Temple's bound for an excited level of HeH₃⁴⁺ as a square

Nuclei 1–4, of charges 2, 1, 1, 1, are fixed in order around a square of side 3 about the origin of the xy plane, with 1 on the x axis. An electron in ℝ³, at distances r₁, …, r₄ from them, has H = −½Δ − 2/r₁ − 1/r₂ − 1/r₃ − 1/r₄ in atomic units. We enclose the lowest level E that transforms like y under C₂v, about the centroid, from a trial function's mean ⟨H⟩ and variance σ².

Bounds are rounded outwards (lower ones down, upper ones up), and gaps come from the printed numbers. Each basis's ⟨H⟩ and Eckart's numerator are rounded up, and ρ and Eckart's denominator down.

The point group C₂v makes the sites within {2,4} equivalent. The distances, which the sums use unrounded, are
site | to 1 | to 2 | to 3 | to 4 | others' charge/distance, summed
1 | 0 | 3 | 4.24 | 3 | 0.902
2 | 3 | 0 | 3 | 4.24 | 1.24
3 | 4.24 | 3 | 0 | 3 | 1.14

All trial functions below have E's symmetry. If ρ is at most the next level of that symmetry, then ⟨(H−E)(H−ρ)⟩ ≥ 0, so E ≥ ⟨H⟩ − σ²/(ρ − ⟨H⟩) once ⟨H⟩ < ρ. Birman–Schwinger with N Sturmian shells on each of the 4 sites and a bounded tail certifies these floors under the first three such levels:
N | lowest | second | third | time
2 | −2.73 | −2.03 | −1.76 | 20 ms
4 | −1.83 | −1.37 | −1.05 | 10 ms
6 | −1.75 | −1.25 | −0.923 | 30 ms
8 | −1.73 | −1.23 | −0.904 | 80 ms
12 | −1.72 | −1.23 | −0.898 | 0.7 s
15 | −1.717 | −1.223 | −0.8964 | 3.6 s
So take ρ = −1.23.

As a first trial function u, add up
3e^(−0.15rᵢ²) + 10e^(−0.8rᵢ²) + 5e^(−5rᵢ²) for i = 2, and its negative for i = 4.
With T = −½Δ and V = T − H, normalized u has ⟨T⟩ = 0.753, ⟨V⟩ = 2.388, ‖Tu‖² = 1.677, 2⟨Tu,Vu⟩ = 5.689 and ⟨V²⟩ = 7.048. So ⟨H⟩ is in [−1.635, −1.634] and σ² = ‖Hu‖² − ⟨H⟩² ≈ 1.677 − 5.689 + 7.048 − 2.673, from unrounded integrals, is at most 0.364, which gives E ≥ −1.635 − 0.364/0.404 ≥ −2.54.

Now give each site Gaussians with exponents 0.015×2.5ʲ, j = 0–32 for s, 0–16 for p, 0–7 for d and 2–5 for f, and keep their combinations of that symmetry; the interval integrals take 4.5 s. Temple uses the Ritz vector, and Lehmann's bound is Temple's maximized over the basis, which grows in j or in angular momentum, whichever gives the smaller σ². The split is the percentage of σ² within 0.1 of a site, from 0.1 to 1, and beyond 1 (uncertified).
basis | size | ⟨H⟩ | σ² ≤ | split | Temple | Lehmann | its gap/(−E)
s, j≤4 | 5 | −1.623 | 0.422 | 37/49/14 | −2.70 | −2.48 | 50%
s, j≤7 | 8 | −1.660 | 0.248 | 74/13/13 | −2.24 | −2.14 | 28%
s, j≤11 | 12 | −1.661 | 0.0809 | 48/11/41 | −1.85 | −1.85 | 11%
sp, j≤11 | 60 | −1.7118 | 0.0427 | 80/5/15 | −1.801 | −1.779 | 3.9%
sp, j≤16 | 85 | −1.7118 | 0.0124 | 31/18/51 | −1.738 | −1.732 | 1.2%
spd, j≤16 | 125 | −1.71472 | 0.00406 | 85/5/10 | −1.7231 | −1.7219 | 0.42%
spd, j≤21 | 130 | −1.71472 | 0.00103 | 42/18/40 | −1.7169 | −1.7164 | 0.098%
spdf, j≤21 | 162 | −1.714812 | 0.000424 | 86/5/9 | −1.71569 | −1.71560 | 0.046%
spdf, j≤26 | 167 | −1.714812 | 0.000104 | 43/21/36 | −1.71503 | −1.71497 | 0.0092%
spdf, j≤32 | 173 | −1.7148125 | 7.18×10⁻⁵ | 17/30/53 | −1.714961 | −1.714896 | 0.0049%
In the last row Temple's bound is 7.18×10⁻⁵/0.485 ≈ 0.00015 under ⟨H⟩, and beats the Sturmian floor −1.717.

Raising the top exponent from 3.4×10⁶ to 3.3×10⁸ divides σ² by 4.1 and lifts Temple's bound by 0.00066, while the unrounded ⟨H⟩ moves by less than 10⁻⁹.

Leaving out some of the 173 functions moves the two unrounded bounds as follows:
left out | ⟨H⟩ rises by | Lehmann falls by
j>11 | 3.6×10⁻⁶ | 0.029
exponents up to 0.0375 | 3.7×10⁻⁷ | 2.3×10⁻⁶
p | 0.0097 | 0.011
d | 0.0024 | 0.0073
f | 8.5×10⁻⁵ | 0.00072
those on {1} | 0.0046 | 0.0036
those on {2,4} | 0.098 | 0.14
those on {3} | 0.00014 | 0.00070

The second level's floor from N = 2, −2.03, is under E itself and can't serve as ρ. With ρ = −1.37 from N = 4, Temple's last gap would be 0.00021 in place of 0.00015. Lehmann's method with two levels under ρ = −0.897 gives E ≥ −1.714860. Its floor for the second level of this symmetry, with the second Ritz value, puts that level in [−1.22145, −1.22124], which is [0.49336, 0.49362] above E. By Eckart's inequality, at most (⟨H⟩ − E)/(ρ − E) ≤ 4.8×10⁻⁵/0.484 ≤ 0.00010 of the last Ritz vector's squared norm lies outside the true state. Altogether −1.71486 ≤ E ≤ −1.7148125.